Weighted cluster bounds for the infinite-U Hubbard model on the chain at n = 4/5

Spin-½ electrons move on an infinite one-dimensional lattice, and the operators c are projected so that no site is doubly occupied. The bonds are j–(j+1). Each site has two bonds.

  H = −Σ_bonds t T_ij,

with T_ij = Σ_σ (c†_iσ c_jσ + h.c.) and n_i = n_i↑ + n_i↓. Here t = 1. There are n = 4/5 electrons per site, and e is the ground-state energy per site. How well do clusters of 2 to 10 sites bound e from below?

Bounds are rounded outwards (lower ones down, upper ones up), and a tiny safety margin can shift even round values. Unless stated otherwise, gaps and percentages come from the printed numbers.

Single bonds. First write H as a sum of two-site operators h.
  1 per cell: h = −T_12. With N = 0 to 2 electrons the lowest levels are 0, −1 and 0.
A bond holds N = 8/5 on average, and the cheapest mixture has N = 1 and 2, with weights 2/5 and 3/5, so e ≥ 2/5 × (−1) + 3/5 × (0) = −0.4000.

Upper bounds come from trial states. Uncorrelated sites, filled at random, have energy 0. A Fermi sea with one fixed spin direction on each site (a net spin of 0.40 per site) gives e ≤ −0.37419. Matrix-product states of bond dimension 16 and 40 give e ≤ −0.37417 and −0.37419. A gap is the distance from a lower bound to −0.37419, relative to the energy 0.37419 gained over the uncorrelated sites.

Anderson's clusters. Averaging a ground state over the lattice's symmetries keeps its energy and gives equivalent terms equal means. So if a cluster operator h has the same total coefficient, for each type of term, as one cell of H − μ Σ n_i, then e − 0.8μ = ⟨h⟩, which is at least the lowest level λ of h over all sectors of particle number and Sᶻ. Each bound has its own best μ, and a cluster's means refer to a mixture of the lowest states of h with the right density. The table gives the lower bound on e when each total is shared equally, and when the shares are optimized.
row | sites | bonds | largest sector | equal weights | optimized | gap | seconds
(a) | 0 1 2 | 2 | 6 | −0.42427 | −0.40001 | 6.9% | <0.1
(b) | 0 1 2 3 | 3 | 12 | −0.43148 | −0.40001 | 6.9% | <0.1
(c) | 0 1 2 3 4 | 4 | 30 | −0.43302 | −0.40001 | 6.9% | <0.1
(d) | 0 1 2 3 4 5 | 5 | 90 | −0.41027 | −0.38735 | 3.5% | 0.2
(e) | 0 1 2 3 4 5 6 | 6 | 210 | −0.40225 | −0.38257 | 2.2% | 0.4
(f) | 0 1 2 3 4 5 6 7 | 7 | 560 | −0.39981 | −0.38088 | 1.8% | 0.8
(g) | 0 1 2 3 4 5 6 7 8 | 8 | 1680 | −0.39957 | −0.38043 | 1.7% | 1
(h) | 0 1 2 3 4 5 6 7 8 9 | 9 | 4200 | −0.40017 | −0.38043 | 1.7% | 8
With equal weights (b), (c) and (h) each lose to some smaller cluster. Optimized, (d) with 6 sites beats every equal-weight row.

Number the sites as listed, from 1. Row (d) has bonds 12 23 34 45 56. Its optimized weights, at μ = 1.58, round to
  h = −0.27(T_12 + T_56)/2 − 0.46(T_23 + T_45)/2 − 0.27 T_34 − 0.17(n_1 + n_6)/2 − 0.59(n_2 + n_5)/2 − 0.82(n_3 + n_4)/2.
With 0, 1, 2, … electrons the lowest levels are about 0.00, −0.79, −1.28, −1.55, −1.651, −1.652, −1.58. The proved minimum gives e ≥ −1.65153 + 1.58 × 0.8 = −0.38753. A separate certificate, not shown, has less rounded coefficients, and its own minimum over all particle numbers gives −0.38735.

Row (g) has bonds 12 23 34 45 56 67 78 89. In its certificate, at μ = 1.701, h is the sum over rows of the coefficient times the average of the operators.
operators | equal share | mean at equal shares (uncertified) | optimized coefficient, rounded
T_ij, total −1:
  T_12, T_89 | 1/4 | 0.25 | −0.076
  T_23, T_78 | 1/4 | 0.48 | −0.2
  T_34, T_67 | 1/4 | 0.49 | −0.324
  T_45, T_56 | 1/4 | 0.38 | −0.4
n_i, total −1.701:
  n_1, n_9 | 2/9 | 0.93 | −0.065
  n_2, n_8 | 2/9 | 0.79 | −0.235
  n_3, n_7 | 2/9 | 0.72 | −0.445
  n_4, n_6 | 2/9 | 0.76 | −0.616
  n_5 | 1/9 | 0.80 | −0.34
The levels are about 0.00, −0.64, −1.09, −1.38, −1.56, −1.67, −1.721, −1.741, −1.741, −1.701. The proved minimum gives e ≥ −1.74129 + 1.701 × 0.8 = −0.38049. A separate certificate with less rounded coefficients gives −0.38043. Equal weights let ⟨T_34⟩ exceed ⟨T_12⟩ by 0.24, and the optimum brings both to about 0.38.

Reweighting (g) gains 0.01914, or 75% of its gap at equal weights. By the unrounded bounds of separate runs, reweighting only n_i gives 82% of that gain and only T_ij gives 60%.

Result: −0.38043 ≤ e ≤ −0.37419, a gap of 1.7%. The lower bound comes from the separate certificate for row (g).